Weighted clusters for the spin-1/2 Heisenberg model on a modulated square lattice, J = (1, 0.3, 0.6, 1)

Spins 1/2 sit on an infinite square lattice with a periodic pattern of couplings. Its 2D cell has eight sites (A1, A2, B1, B2, C1, C2, D1, D2), and B2(0,−1) is B2 shifted by (0,−1) cells. Each cell's 16 bonds form four symmetry classes:
class 1, J₁ = 1: A1–B1, A1–B2(0,−1), A2–B1, A2–B2 (making chains)
class 2, J₂ = 0.3: C1–D1, C1–D2(−1,−1), C2–D1(1,0), C2–D2 (making chains)
class 3, J₃ = 0.6: B1–D1, B1–D2(−1,0), B2–D1(1,1), B2–D2 (making chains)
class 4, J₄ = 1: A1–C1, A1–C2, A2–C1(0,1), A2–C2 (making chains)
H = Σ J Sᵢ·Sⱼ counts each bond once, with ħ = 1. Bound the ground-state energy per site, e.

Bounds are rounded outwards (lower ones down, upper ones up). Unless stated otherwise, gaps and percentages come from the printed numbers.

Let c₁, c₂, c₃, c₄ be the means of ⟨S·S⟩ over each class. Then e = 0.5 c₁ + 0.15 c₂ + 0.3 c₃ + 0.5 c₄. Adding angular momenta shows c₂ + 2c₃ ≥ −5/4 on a three-arm star (D1, B1, C1, B2(−1,−1)) and 2c₁ + 2c₄ ≥ −3/2 on a four-arm star (A1, B1, C1, C2, B2(0,−1)). Multiplying by 0.15 and 0.25 and summing gives e ≥ −0.5625.

Any state bounds e from above. These repeat a unit along the given cell vectors, perhaps with commuting or disjoint gates on top, so that interval arithmetic can evaluate them on the infinite lattice.
optimized unit | repeated by | e ≤
eight unentangled spins | (1,0) (0,1) | −0.3625 + 10⁻⁶
eight spins with 16 commuting gates exp(−iθSᶻSᶻ), one a bond, in local axes | (1,0) (0,1) | −0.4708
one 16-site cluster | (1,0) (0,2) | −0.4628
one 16-site cluster joined by two 4-site and one 3-site gate | (1,0) (0,2) | −0.4827

For Anderson's cluster bound, spread one cell's total couplings, 4 for c₁, 1.2 for c₂, 2.4 for c₃ and 4 for c₄, over the matching terms in a cluster, to make an operator W. Averaged over its symmetry copies, ⟨W⟩ = 8e in the ground state, so e ≥ λ/8 for its lowest eigenvalue λ. The weights can be tuned, and other terms added with weights that cancel over equivalent places, since neither changes that average. These are five of 46 clusters tried with tuned weights, each the best trade-off of bound and simplicity in its size range, except V, picked as a weaker contrast:
I, a square with two of its eight neighbours: A1, B1, D1, C1, A2(0,−1), A2
II, a class-1 bond with five of its six neighbours and one further site: A1, B1, A2, C2, C1, D1, D2(−1,0), A2(0,−1)
III, A1 with its four neighbours and six further sites: A1, B1, B2(0,−1), C1, C2, A2, A2(0,−1), D1, D1(1,0), D2(−1,0), D2(0,−1)
IV, A1 with its four neighbours and eight further sites: A1, B1, B2(0,−1), C1, C2, A2, A2(0,−1), D1, D1(1,0), D2(−1,0), D2(0,−1), D2, D2(−1,−1)
V, a square with six of its eight neighbours and three further sites: A1, B1, A2, C2, D1, D2(−1,0), C2(−1,0), C1, C1(0,1), D2, D1(1,0), A1(0,1), A2(0,−1)

The table has certified lower bounds on e, with the number of free weights in brackets. The gap is from a row's best bound to the best trial state's energy, relative to that energy's magnitude, 0.4827.
cluster | sites | bonds by class | equal weights | tuned weights | added pair terms | added four-site terms | gap | seconds
I | 6 | 2+1+1+2 | −0.6009 | −0.5997 (2) | −0.5986 (3) | none free | 24% | <0.1
II | 8 | 2+1+2+4 | −0.5727 | −0.5573 (5) | −0.5481 (10) | −0.5476 (36) | 13% | 0.1
III | 11 | 4+2+4+4 | −0.5439 | −0.5293 (3) | −0.5259 (6) | −0.5257 (26) | 8.9% | 0.3
IV | 13 | 4+4+4+4 | −0.5333 | −0.5162 (4) | −0.5084 (13) | not run | 5.3% | 1
V | 13 | 2+6+2+6 | −0.5581 | −0.5337 (4) | −0.5229 (11) | not run | 8.3% | 1
On IV, tuned weights close 34% of the gap from −0.5333 and added pair terms 15%.

Number the sites of IV from 1 to 13. Each row's terms share its weight evenly.
for | terms | equal weight | mean in a ground state of that W | tuned weight
c₁ | 1–2, 1–3 | 2 | −0.326 | 3.1
c₁ | 2–6, 3–7 | 2 | −0.400 | 0.9
c₂ | 4–8, 5–9 | 0.6 | −0.263 | 0.5
c₂ | 4–13, 5–12 | 0.6 | −0.235 | 0.7
c₃ | 2–8, 3–9 | 1.2 | −0.350 | 1.2
c₃ | 2–10, 3–11 | 1.2 | −0.340 | 1.2
c₄ | 1–4, 1–5 | 2 | −0.351 | 3.1
c₄ | 4–7, 5–6 | 2 | −0.491 | 0.9
Equal weights let c₄ be −0.491 on 4–7 but −0.351 on the equivalent 1–4. Tuning gives these two terms the weights 0.45 and 1.6, and both means become −0.382 in a mixture of the tuned W's lowest states. For total Sᶻ = 1/2, 3/2, 5/2, 7/2, 9/2, W's lowest levels are −4.1300, −4.1300, −4.1300, −3.3621, −2.3573, and no other sector goes below the least of them. With these rounded weights, interval Cholesky factorization proves W ≥ −4.1301, so e ≥ −0.5163. The table's −0.5162 comes from a separate certificate, with the weights tuned to seven decimals.

That optimum still tells apart operators that the lattice makes equivalent. Added terms equalize the sets (a), (b) and (c) in turn, each the best of up to four tried, using four of the nine further free weights.
set | added terms | mean just before its turn | weight
(a) | S·S on 1–10, 1–11 | 0.189 | −0.68
(a) | S·S on 6–8, 7–9 | 0.237 | 0.68
(b) | S·S on 1–8, 1–9 | 0.204 | −0.75
(b) | S·S on 6–10, 7–11 | 0.234 | 0.47
(b) | S·S on 6–12, 7–13 | 0.231 | 0.28
(c) | S·S on 8–10, 9–11 | 0.246 | 0.74
(c) | S·S on 8–13, 9–12 | 0.223 | −0.74
The eight earlier weights are now 2.96, 1.04, 0.48, 0.72, 1.25, 1.15, 3.19, 0.81. With this rounding, W ≥ −4.0769, so e ≥ −0.5097, a gain of 0.0066. With unrounded weights, the three steps bring 58%, 20% and 22% of the gain. The table's −0.5084 comes from a separate certificate, with all 13 free weights tuned to seven decimals.

The best lower bound is the table's entry for IV with added pair terms, whose certificate isn't printed. So −0.5084 ≤ e ≤ −0.4827, which is 0.1202 to 0.1459 below the unentangled state's −0.3625. Quantum Monte Carlo on 800 sites at temperature 1/40 gives an uncertified −0.4930 ± 0.0001, 60% of the way from the lower bound to the upper.
uncertified mean | optimum of cluster IV | best trial state | difference × coefficient in e
c₁ | −0.3293 | −0.3300 | −0.0004
c₂ | −0.3131 | −0.2439 | 0.0104
c₃ | −0.3696 | −0.3234 | 0.0139
c₄ | −0.3716 | −0.3683 | 0.0017
The last column adds up to 0.0256, which differs from cluster IV's gap of 0.0257 owing to rounding.

Retuning cluster IV, without added terms, at other values of J₃ gives these bounds, beside its uncertified means:
J₃ | e ≥ | c₁ | c₂ | c₃ | c₄
0 | −0.4202 | −0.39 | −0.35 | −0.22 | −0.34
0.2 | −0.4465 | −0.37 | −0.34 | −0.30 | −0.36
0.4 | −0.4793 | −0.35 | −0.32 | −0.35 | −0.37
0.8 | −0.5559 | −0.31 | −0.29 | −0.41 | −0.39
1 | −0.5977 | −0.29 | −0.28 | −0.43 | −0.40
1.4 | −0.6855 | −0.25 | −0.26 | −0.45 | −0.41
Used as a trial state at another J₃, the original ground state has energy e + (0.5 c₃)(J₃ − 0.6), which can't be below that row's bound. Since e ≤ −0.4827, J₃ = 1.4 gives c₃ ≥ (−0.6855 + 0.4827)/0.4 ≥ −0.507 and J₃ = 0 gives c₃ ≤ (−0.4202 + 0.4827)/(−0.3) ≤ −0.208.